A Landau-level droplet of six bosons at L = 9 with V₀ and V₂ repulsion: bounds from pair numbers

Six bosons in the plane are restricted to one Landau level, with orbitals of angular momentum 0, 1, 2, … and total angular momentum L = 9, which leaves 26 states. A pair of relative angular momentum m (even) has the energy V_m = 1 at m = 0, 0.5 at m = 2 and 0 beyond. Bound the least interaction energy E.

After allowing for any numerical error, bounds are rounded outwards (lower ones down, upper ones up).

The energy is Σ V_m n_m, where n_m ≥ 0 is the mean number of pairs with that m, so conditions on the n_m bound it from below. The m of the 15 pairs sum to 6/2 times the part of L that isn't in the centre of mass, so Σ m n_m ≤ 6·9/2 = 27, a mean m ≤ 9/5. The optimum, on the convex hull of V_m, is n₀ = 8.25 and n₄ = 6.75, with V₀ = 1 and V₄ = 0, so E ≥ 8.25·1 + 6.75·0 → 8.250.

The guiding-centre structure factor at wave number √x is a mean square. Averaged over directions, that says S(x) = 3 exp(x/2) + Σ n_m L_m(x) ≥ 0, with Laguerre's L_m. That optimum satisfies this at all 19 points tried, so nothing is gained.

From above, the best single configuration, in the orbitals 1⁵ 4¹ (exponents are occupations), has n₀, n₂, …, n₈ ≈ 6.56, 5.63, 2.81, 0, 0 and, from all its unrounded n_m, E ≤ 9.375. Diagonalization gives 6.41, 3.68, 4.91, 0, 0 and E ≤ 8.251. So the pair bound is already sharp, to within 10⁻⁶ before rounding.

For L = 6 to 11, the best of these methods, rerun at each L, put E in [10.500, 10.501], [9.750, 9.751], [9.000, 9.001], [8.250, 8.251], [7.500, 7.501], [6.750, 6.751]. So it falls strictly on reaching L = 7, 8, 9, 10 and 11, where the lowest state can't be a centre-of-mass excitation.